Contact forces on a line: energy bounds for AAAAABB with masses 1 : 1

Particles on a continuous line, at zero total momentum, have H = Σpᵢ²/2mᵢ − Σgᵢⱼ δ(xᵢ − xⱼ), with ħ = 1, masses m_A = 1 and m_B = 1, and couplings g_AA = 2, g_AB = 4 and g_BB = 1. Like particles are bosons. Bound the bottom E of the spectrum of AAAAABB, and test its stability.

Bounds given as decimals are rounded outwards (lower ones down, upper ones up), and decimal values of ε down. Percentages come from the printed numbers.

Pairs. If the kinetic energy is shared out as Σaᵢⱼpᵢⱼ², with pᵢⱼ conjugate to xᵢ − xⱼ, each attractive pair contributes at least −g²/4a. With μ the reduced mass, the naive a = 1/(12μ) drops the pairs' overall motion, and Hall and Post's a = (mᵢ + mⱼ)/(2μΣm) does not. Their optimized version also mixes spectators' momenta into each pᵢⱼ (particles are numbered alphabetically). Percentages are gaps to the best upper bound, relative to its size.
The attractive pairs AA, AB and BB get a = (1/6, 1/6, 1/6) and E ≥ 10 × (−6) + 10 × (−24) − 3/2 = −603/2 (150%), or a = (2/7, 2/7, 2/7) and E ≥ 10 × (−7/2) + 10 × (−14) − 7/8 = −1407/8 (46%). With p₁₂ = (p₁ − p₂)/2, p₁₆ = (p₁ − p₆)/2 − (5/74)(p₂ + p₃ + p₄ + p₅) − (1/74)p₇ and p₆₇ = (p₆ − p₇)/2, the shares can be a = (0.2031, 0.3819, 0.09598), rounded down, and E ≥ −156.6 (30%).

Orderings. Cut space into the orderings of the particles, and split each contact's g into shares y and y′ for the two orderings that meet there. In one ordering, give the particles numbers u that step up by y from left to right. Completing the squares |∂ᵢΨ + 2mᵢuᵢΨ|², with Σmu shifted to 0, absorbs those shares and leaves the energy ε = −2[Σmu² − (Σmu)²/Σm], so E ≥ min ε. One choice is y = g/2. Another is Barta's, 2mᵢuᵢ = −∂ᵢ ln ψ for ψ = exp(−Σκᵢⱼ|xᵢ − xⱼ|) with κ = μg, and then ε is ψ's local energy. Mirror images are counted together.
Here κ = 1 (AA), 2 (AB) and 1/2 (BB).
ordering | ε for y = g/2 | 2mu from ψ | its ε
AAAAABB | −503/7 | −8, −6, −4, −2, 0, 19/2, 21/2 | −641/4
AAAABAB | −908/7 | −8, −6, −4, −2, 11/2, 4, 21/2 | −553/4
AAAABBA | −605/7 | −8, −6, −4, −2, 11/2, 13/2, 8 | −513/4
AAABAAB | −936/7 | −8, −6, −4, 3/2, 2, 4, 21/2 | −497/4
AAABABA | −1172/7 | −8, −6, −4, 3/2, 2, 13/2, 8 | −457/4
AAABBAA | −656/7 | −8, −6, −4, 3/2, 5/2, 6, 8 | −449/4
AABAAAB | −892/7 | −8, −6, −5/2, 0, 2, 4, 21/2 | −473/4
AABAABA | −1112/7 | −8, −6, −5/2, 0, 2, 13/2, 8 | −433/4
AABABAA | −180 | −8, −6, −5/2, 0, 5/2, 6, 8 | −425/4
ABAAAAB | −776/7 | −8, −13/2, −2, 0, 2, 4, 21/2 | −481/4
ABAAABA | −140 | −8, −13/2, −2, 0, 2, 13/2, 8 | −441/4
BAAAAAB | −84 | −21/2, −4, −2, 0, 2, 4, 21/2 | −521/4
Halving is limited by AABABAA, where u = (0, 1, 3, 5, 7, 9, 10) and E ≥ −2[265 − 35²/7] = −180 (49%). Barta's choice is limited by AAAAABB, and gives E ≥ −641/4 (33%).

Best shares. Maximizing min ε, with y + y′ ≥ g at each contact, is a convex problem, whose solution is rounded here. The last column compares its multipliers with the orderings' probabilities in the best one-term trial state, each rounded so that they add up to 1.
ordering | y | ε | probability
AAAAABB | 1, 1, 1, 1, 3.691, 0.5 | −121.1 | 0.074 / 0.066
AAAABAB | 1, 1, 1, 2.935, 0.309, 2.441 | −121.1 | 0.086 / 0.080
AAAABBA | 1, 1, 1, 3.22, 0.5, 1.559 | −121.1 | 0.095 / 0.096
AAABAAB | 1, 1, 2.246, 1.065, 1, 2.632 | −121.1 | 0.093 / 0.089
AAABABA | 1, 1, 2.466, 0.78, 1.868, 1.368 | −121.1 | 0.105 / 0.107
AAABBAA | 1, 1, 2.689, 0.5, 2.132, 1 | −121.1 | 0.105 / 0.115
AABAAAB | 1, 1.596, 1.754, 1, 1, 2.77 | −121.2 | 0.095 / 0.094
AABAABA | 1, 1.77, 1.534, 1, 2.066, 1.23 | −121.2 | 0.108 / 0.114
AABABAA | 1, 1.934, 1.311, 1.311, 1.934, 1 | −121.1 | 0.055 / 0.061
ABAAAAB | 0.973, 2.404, 1, 1, 1, 2.89 | −121.1 | 0.092 / 0.088
ABAAABA | 1.11, 2.23, 1, 1, 2.23, 1.11 | −121.1 | 0.053 / 0.053
BAAAAAB | 3.027, 1, 1, 1, 1, 3.027 | −121.1 | 0.039 / 0.037
So E ≥ −121.2, and with six decimals in y, E ≥ −121.10 (0.27%, 0.1 s).

Upper bounds. The state exp(−Σ c × gap between neighbours) is continuous if each rate c depends only on the two groups that the gap separates, and an ordering then has weight Π1/c, as does its mirror image.
Barta's ψ has c = 8 (A|AAAABB), 21/2 (B|AAAAAB), 14 (AA|AAABB), 29/2 (AB|AAAAB), 20 (BB|AAAAA), 18 (AAA|AABB), 33/2 (AAB|AAAB) and 20 (ABB|AAAA), and the weighted mean of its ε gives E ≤ −120.2. Rates (8.3, 10, 14, 15, 18, 18, 17, 19) give −120.41, and a sum of six such terms gives −120.77 (6.6 s).

Result. The same method bounds the fragments, whose energies are the break-up thresholds. For the whole cluster, −121.10 ≤ E ≤ −120.77. The thresholds obey E(AAAABB) ≥ −80.74, E(AAAAAB) ≥ −64.68, E(AAABB) + E(AA) ≥ −50.35 and E(AAAAB) + E(AB) ≥ −44.84, and the rest are no lower than the last, so AAAAABB is stable by at least 40.